A polyomino of 13 squares in the magnetic field B = 1.5

■ · · · ·
■ ■ · · ·
■ ■ ■ ■ ■
■ ■ ■ ■ ■

These unit squares have the origin at the picture's lower left corner. Bound the lowest eigenvalue λ₁ of the continuum (−i∇ − A)², with curl A = B and hard walls.

Bounds, including that on |A|, are rounded outwards (lower ones down, upper ones up). Percentages come from the printed bounds.

The flux is 1.5×13/2π = 3.10 quanta. Take A = B(−0.1x − 0.6y + 1.1, 0.4x + 0.1y − 0.9).

hull corner | A/B | squared
(0, 0) | (1.1, −0.9) | 2.02
(5, 0) | (0.6, 1.1) | 1.57
(5, 2) | (−0.6, 1.3) | 2.05
(1, 4) | (−1.4, −0.1) | 1.97
(0, 4) | (−1.3, −0.5) | 1.94

So |A| ≤ 1.44B, and by the triangle inequality no √λₙ moves faster than 1.44 per unit of B. If the bound so carried for level n exceeds Ritz value n − 1, Lehmann–Goerisch restores tight lower bounds below n. Each step thus spends at least one level. At B = 0, where Lehmann–Goerisch starts the chain from Liu's bound on a higher level, 2.4610 ≤ λ₁ ≤ 2.4613. Each row carries one bound to the next field, checks it against the Ritz value below it, and encloses λ₁ there.

at the old B | new B | carried bound | Ritz | λ₁
λ₂₂ ≥ 27.79 | 0.08 | (√27.79 − 0.1152)² ≥ 26.58 | λ₂₁ ≤ 26.41 | 2.461 to 2.463
λ₂₀ ≥ 25.82 | 0.2 | (√25.82 − 0.1728)² ≥ 24.09 | λ₁₉ ≤ 23.83 | 2.466 to 2.467
λ₁₉ ≥ 23.67 | 0.22 | (√23.67 − 0.0288)² ≥ 23.39 | λ₁₈ ≤ 23.26 | 2.467 to 2.468
λ₁₈ ≥ 23.12 | 0.23 | (√23.12 − 0.0144)² ≥ 22.98 | λ₁₇ ≤ 22.70 | 2.467 to 2.469
λ₁₇ ≥ 22.56 | 0.32 | (√22.56 − 0.1296)² ≥ 21.34 | λ₁₆ ≤ 21.23 | 2.474 to 2.475
λ₁₆ ≥ 21.03 | 0.39 | (√21.03 − 0.1008)² ≥ 20.11 | λ₁₅ ≤ 20.04 | 2.480 to 2.481
λ₁₅ ≥ 19.95 | 0.43 | (√19.95 − 0.0576)² ≥ 19.43 | λ₁₄ ≤ 19.32 | 2.484 to 2.485
λ₁₄ ≥ 19.19 | 0.58 | (√19.19 − 0.216)² ≥ 17.34 | λ₁₃ ≤ 17.23 | 2.504 to 2.505
λ₁₃ ≥ 17.19 | 0.65 | (√17.19 − 0.1008)² ≥ 16.36 | λ₁₂ ≤ 16.21 | 2.515 to 2.516
λ₁₂ ≥ 16.17 | 0.75 | (√16.17 − 0.144)² ≥ 15.03 | λ₁₁ ≤ 14.87 | 2.532 to 2.534
λ₁₁ ≥ 14.84 | 0.88 | (√14.84 − 0.1872)² ≥ 13.43 | λ₁₀ ≤ 13.32 | 2.559 to 2.561
λ₁₀ ≥ 13.30 | 0.91 | (√13.30 − 0.0432)² ≥ 12.98 | λ₉ ≤ 12.84 | 2.566 to 2.567
λ₉ ≥ 12.79 | 1.03 | (√12.79 − 0.1728)² ≥ 11.58 | λ₈ ≤ 11.48 | 2.596 to 2.597
λ₈ ≥ 11.45 | 1.06 | (√11.45 − 0.0432)² ≥ 11.15 | λ₇ ≤ 11.08 | 2.604 to 2.605
λ₇ ≥ 11.03 | 1.19 | (√11.03 − 0.1872)² ≥ 9.821 | λ₆ ≤ 9.732 | 2.640 to 2.642
λ₆ ≥ 9.647 | 1.32 | (√9.647 − 0.1872)² ≥ 8.519 | λ₅ ≤ 8.470 | 2.681 to 2.683
λ₅ ≥ 8.430 | 1.5 | (√8.430 − 0.2592)² ≥ 6.992 | λ₄ ≤ 6.513 | 2.74499 to 2.74523

After 17 steps with 1186 quintic functions (3.9 s), 2.74499 ≤ λ₁ ≤ 2.74523, a width of 0.084% of the magnetic shift, which is about 2.74523 − 2.4610 = 0.28423. Also 3.665 ≤ λ₂ ≤ 3.666 and 5.082 ≤ λ₃ ≤ 5.084. The Landau bound λ₁ ≥ B reaches 55% of λ₁, and the diamagnetic bound, which is the field-free 2.4610, reaches 90%. Uncertified, the field-free state has the position covariance C ≈ [0.733, −0.135; −0.135, 0.248], so its shift B² det C/tr C ≈ 0.375 in the best linear gauge is 1.32 times the true one.